Sums of squares for the domain-wall-conserving Ising chain

Each site n ∈ ℤ has a spin ½, with Pauli matrices Xₙ, Yₙ, Zₙ, and

H = Σₙ [−Zₙ + XₙZₙ₊₁Xₙ₊₂ − 0.5 (XₙXₙ₊₁ + Xₙ)].

Bound the ground-state energy per site, e, by writing H as a constant plus squares.

Bounds are rounded outwards (lower ones down, upper ones up). Gaps come from the printed numbers.

Term by term, e ≥ −3. Anticommuting terms do better: (−Z₁ + X₁Z₂X₃ − 0.5X₁X₂)² = 2.25, which leaves −0.5X₁, so e ≥ −1.5 − 0.5 = −2.

A square A†A has a nonnegative mean, and a Pauli string's lies in [−1, 1]. Write ≃ for equality once summed over translates.
A = 8 − 2X₂ − 2X₃ − 5Z₃ − 3X₂X₃ + 5X₁Z₂X₃ has A†A = 131 − 20X₂ − 20X₃ − 80Z₃ − 20X₁Z₂ − 40X₂X₃ + 20X₂Z₃ + 80X₁Z₂X₃ ≃ 131 − 40X₁ − 80Z₁ − 40X₁X₂ + 80X₁Z₂X₃.
The summand of H is then ≃ 0.0125 A†A − 1.6375, so e ≥ −1.6375.

A better choice:
B = 11 − 5Z₂ − 2X₃ − X₁Z₂ + 4Y₁Y₂ − 6X₂X₃ − 7iX₂Y₃ + 9X₂Z₃X₄ has B†B = 333 + 10X₁ + 24X₂ − 110Z₂ − 44X₃ − 84Z₃ − 22X₁Z₂ + 88Y₁Y₂ − 8Z₁X₂ − 132X₂X₃ − 28X₂Z₃ − 70Y₂Y₃ + 20Z₂X₃ − 126X₃X₄ − 14X₁Y₂Y₃ + 4X₁Z₂X₃ − 16Y₁Y₂X₃ − 56Y₁Z₂Y₃ + 198X₂Z₃X₄ ≃ 333 − 10X₁ − 194Z₁ − 258X₁X₂ − 50X₁Z₂ + 18Y₁Y₂ + 12Z₁X₂ − 14X₁Y₂Y₃ + 202X₁Z₂X₃ − 16Y₁Y₂X₃ − 56Y₁Z₂Y₃.
C = 2Z₂ − 6X₃ − 3iY₃ − iX₁Y₂ − 5X₁Z₂ − 2iY₁Z₂ + 3X₂X₃ + 2iX₂Y₃ has C†C = 92 − 20X₁ − 20Z₁ − 38X₂ − 48Z₃ − 4X₁X₂ − 4Z₁X₂ + 42X₂Z₃ − 8Y₂Y₃ − 24Z₂X₃ + 26X₁Y₂Y₃ + 66X₁Z₂X₃ − 12Y₁Y₂X₃ + 12Y₁Z₂Y₃ ≃ 92 − 58X₁ − 68Z₁ − 4X₁X₂ + 42X₁Z₂ − 8Y₁Y₂ − 28Z₁X₂ + 26X₁Y₂Y₃ + 66X₁Z₂X₃ − 12Y₁Y₂X₃ + 12Y₁Z₂Y₃.
D = 1 + 2Z₂ − 9X₃ − 4iY₃ + 3iX₁Y₂ − 9X₁Z₂ − 2Y₁Y₂ − 4iY₁Z₂ has D†D = 212 − 36X₁ − 84Z₁ − 70X₂ + 4Z₂ − 18X₃ − 72Z₃ + 12X₁X₂ − 18X₁Z₂ − 4Y₁Y₂ + 60Z₁X₂ − 36Z₂X₃ − 24X₁Y₂Y₃ + 162X₁Z₂X₃ + 36Y₁Y₂X₃ + 32Y₁Z₂Y₃ ≃ 212 − 124X₁ − 152Z₁ + 12X₁X₂ − 18X₁Z₂ − 4Y₁Y₂ + 24Z₁X₂ − 24X₁Y₂Y₃ + 162X₁Z₂X₃ + 36Y₁Y₂X₃ + 32Y₁Z₂Y₃.
The summand of H is then ≃ 0.00199 B†B + 0.0033 C†C + 0.00231 D†D − 1.45599 − 0.00226 X₁ − 0.03842 Z₁ − 0.0011 X₁X₂ + 0.00248 X₁Z₂ − 0.00018 Y₁Y₂ + 0.01308 Z₁X₂ − 0.0025 X₁Y₂Y₃ + 0.006 X₁Z₂X₃ − 0.01172 Y₁Y₂X₃ − 0.00208 Y₁Z₂Y₃, so e ≥ −1.53581, after subtracting the sizes of the leftover strings.

Matrix-product states of bond dimension χ give e ≤ −1.327 (χ = 2), −1.352 (χ = 4), −1.356 (χ = 8) and −1.357 (χ = 16 to 32). From its unrounded means, the best has ⟨B†B⟩ = 34, ⟨C†C⟩ = 6.7 and ⟨D†D⟩ = 15.7. With their weights these contribute 0.068 + 0.022 + 0.036 = 0.126 to its excess of about 0.179 over −1.53581, and the leftover strings the rest. The best product state found has −1.167, which puts the correlation energy at about 0.190. Gaps to −1.357 below are fractions of that.

A semidefinite program finds the best squares built from all strings, of limited length, in a window of sites, with leftover terms of H bounded by their size:

most factors | most sites spanned | window | strings | e ≥ | gap | time
1 | 1 | 4 | 13 | −2.330 | 512% | 0.01 s
1 | 1 | 12 | 37 | −2.330 | 512% | 0.03 s
2 | 2 | 4 | 40 | −1.457 | 53% | 0.02 s
2 | 2 | 10 | 112 | −1.405 | 25% | 0.3 s
2 | 3 | 6 | 100 | −1.399 | 22% | 0.2 s
3 | 3 | 4 | 112 | −1.443 | 45% | 0.1 s
3 | 3 | 6 | 208 | −1.394 | 19% | 2 s
2 | 3 | 10 | 184 | −1.385 | 15% | 2 s

So −1.385 ≤ e ≤ −1.357. The lower bound comes from the row (2, 3, 10), by a separate certificate that is not printed. The row (2, 3, 6) falls from −1.399 to −1.404 when the squares may not use Xₙ anywhere, −1.403 without Yₙ, −1.401 without YₙXₙ₊₁, −1.401 without XₙYₙ₊₁, −1.401 without ZₙXₙ₊₁, −1.401 without XₙZₙ₊₁, −1.401 without XₙXₙ₊₁ and −1.401 without ZₙZₙ₊₁. Other strings, which it uses no more than these, were not tested.

uncertified mean | best row's optimum | trial state
Zₙ | 0.606 | 0.575
XₙZₙ₊₁Xₙ₊₂ | −0.590 | −0.586
XₙXₙ₊₁ | 0.204 | 0.210
Xₙ | 0.173 | 0.183
XₙZₙ₊₁ | 0.009 | −0.003
YₙYₙ₊₁ | −0.172 | −0.144
ZₙXₙ₊₁ | 0.009 | −0.003
XₙYₙ₊₁Yₙ₊₂ | 0.059 | 0.071
YₙYₙ₊₁Xₙ₊₂ | 0.059 | 0.071